He⁺ in a spherical cavity with a harmonic potential: hypervirial bounds

In atomic units, H = −½∇² − 2/r + ½r² acts in the 3D continuum region r < 2, with ψ = 0 at r = 2. Use moments of the density to locate E, the lowest level with ℓ = 1, and its force on the wall at r = R = 2, meaning −∂E/∂R at fixed potential. Levels are counted within that sector.

Bounds, including intermediate ones, are rounded outwards (lower ones down, upper ones up). Gaps come from the printed numbers.

With r = 2x and e = 8E, u = r × (radial function) obeys −u″ + Qu = eu, where Q = 2/x² − 8/x + 16x². Let ∫u² dx = 1 and w = u′(1)². For g(0) = 0, the commutator with g∂ + ∂g gives ⟨Dg⟩ = g(1)w, where Dg = ½g‴ + 2(e − Q)g′ − Q′g. So
  g = x: w = 2e + 8⟨1/x⟩ − 64⟨x²⟩
  g = x²: w = 4e⟨x⟩ − 4⟨1/x⟩ + 24 − 96⟨x³⟩
  g = x³: w = 6e⟨x²⟩ − 5 + 40⟨x⟩ − 128⟨x⁴⟩
  g = x⁴: w = 8e⟨x³⟩ + 56⟨x²⟩ − 160⟨x⁵⟩
  g = x⁵: w = 10e⟨x⁴⟩ + 14⟨x²⟩ + 72⟨x³⟩ − 192⟨x⁶⟩
  g = x⁶: w = 12e⟨x⁵⟩ + 40⟨x³⟩ + 88⟨x⁴⟩ − 224⟨x⁷⟩
  g = x⁷: w = 14e⟨x⁶⟩ + 81⟨x⁴⟩ + 104⟨x⁵⟩ − 256⟨x⁸⟩
  g = x⁸: w = 16e⟨x⁷⟩ + 140⟨x⁵⟩ + 120⟨x⁶⟩ − 288⟨x⁹⟩
If Dg > 0 inside and g(1) ≤ 0, the two sides have opposite signs, so no level has that e. Dg is linear in e, so checking two energies excludes all between. The windows below are placed knowing the levels, from local-energy bounds.

The term ½r² is at least 0. Removing the wall at r = 2 lowers every level, to the Coulomb level n = 1 + 1 = 2, so E ≥ −2²/(2·2²) = −0.5000. The search therefore starts at e = −4.

g = 5x − 21x² + 24x³ − 9x⁴ has g(1) = −1 and
  x·Dg = e(10x − 84x² + 144x³ − 72x⁴) + 124 − 624x + 960x² − 824x³ + 2016x⁴ − 3072x⁵ + 1440x⁶.
At e = −4 that is 124 − 664x + 1296x² − 1400x³ + 2304x⁴ − 3072x⁵ + 1440x⁶, which stays above 9.4 on 0 < x < 1, coming closest near x = 0.42.
At e = 0 that is 124 − 624x + 960x² − 824x³ + 2016x⁴ − 3072x⁵ + 1440x⁶, which stays above 0.44 on 0 < x < 1, coming closest near x = 0.45.
This excludes −4 ≤ e ≤ 0.

g = x + 2x² − 29x³ + 62x⁴ − 52x⁵ + 16x⁶ has g(1) = 0 and
  x·Dg = e(2x + 8x² − 174x³ + 496x⁴ − 520x⁵ + 192x⁶) + 193x − 1160x² + 2680x³ − 3296x⁴ + 5120x⁵ − 9920x⁶ + 9984x⁷ − 3584x⁸.
At e = 0 that is 193x − 1160x² + 2680x³ − 3296x⁴ + 5120x⁵ − 9920x⁶ + 9984x⁷ − 3584x⁸, which stays above 4.4x on 0 < x < 1, coming closest near x = 0.76.
At e = 4 that is 201x − 1128x² + 1984x³ − 1312x⁴ + 3040x⁵ − 9152x⁶ + 9984x⁷ − 3584x⁸, which stays above 0.79x on 0 < x < 1, coming closest near x = 0.47.
This excludes 0 ≤ e ≤ 4.

g = x + x² − 127x³ + 671x⁴ − 1434x⁵ + 1513x⁶ − 787x⁷ + 162x⁸ has g(1) = 0 and
  x·Dg = e(2x + 4x² − 762x³ + 5368x⁴ − 14340x⁵ + 18156x⁶ − 11018x⁷ + 2592x⁸) + 4 + 659x − 5080x² + 17436x³ − 42824x⁴ + 85653x⁵ − 166528x⁶ + 294768x⁷ − 338912x⁸ + 201472x⁹ − 46656x¹⁰.
At e = 20 that is 4 + 699x − 5000x² + 2196x³ + 64536x⁴ − 201147x⁵ + 196592x⁶ + 74408x⁷ − 287072x⁸ + 201472x⁹ − 46656x¹⁰, which stays above 1 on 0 < x < 1, coming closest near x = 0.32.
At e = 23 that is 4 + 705x − 4988x² − 90x³ + 80640x⁴ − 244167x⁵ + 251060x⁶ + 41354x⁷ − 279296x⁸ + 201472x⁹ − 46656x¹⁰, which stays above 0.74 on 0 < x < 1, coming closest near x = 0.68.
This excludes 20 ≤ e ≤ 23.

Local-energy bounds show that the lowest level is the only one between e = 4 and 20, with the next Δ ≈ 36.4 higher. For each degree of g, linear programs extend chains of excluded windows inwards from those two values until the steps become small, each aimed part of the way to the known level and checked exactly. On what is left, any g with g(1) = 1 puts w between the extremes of Dg.
degree | new windows | e ≥ | e ≤ | gap/Δ | w ≥ | w ≤ | seconds
4 | 0 | 4 | 20 | 0.44 | 0 | 37 | 0.04
6 | 3 | 5 | 20 | 0.41 | 10 | 37 | 0.1
8 | 12 | 9.0 | 10.4 | 0.038 | 16.7 | 19.0 | 0.3
10 | 14 | 9.521 | 9.612 | 0.0025 | 17.56 | 17.71 | 0.3
12 | 13 | 9.551 | 9.563 | 3.3e-4 | 17.612 | 17.630 | 0.5
14 | 6 | 9.5562 | 9.5602 | 1.1e-4 | 17.6197 | 17.6259 | 0.4
16 | 9 | 9.55710 | 9.55777 | 1.8e-5 | 17.6210 | 17.6222 | 0.7
The best of these give 1.194637 ≤ E ≤ 1.194722, and the force w/(2R³) = w/16 lies between 1.101312 and 1.101388.

The eigenfunction has e ≈ 9.56, ⟨1/x⟩ ≈ 2.187, ⟨x⟩ ≈ 0.5195 and ⟨x²⟩ ≈ 0.2967 (uncertified), so the first relation reads w ≈ 19.12 + 17.50 − 18.99 ≈ 17.6.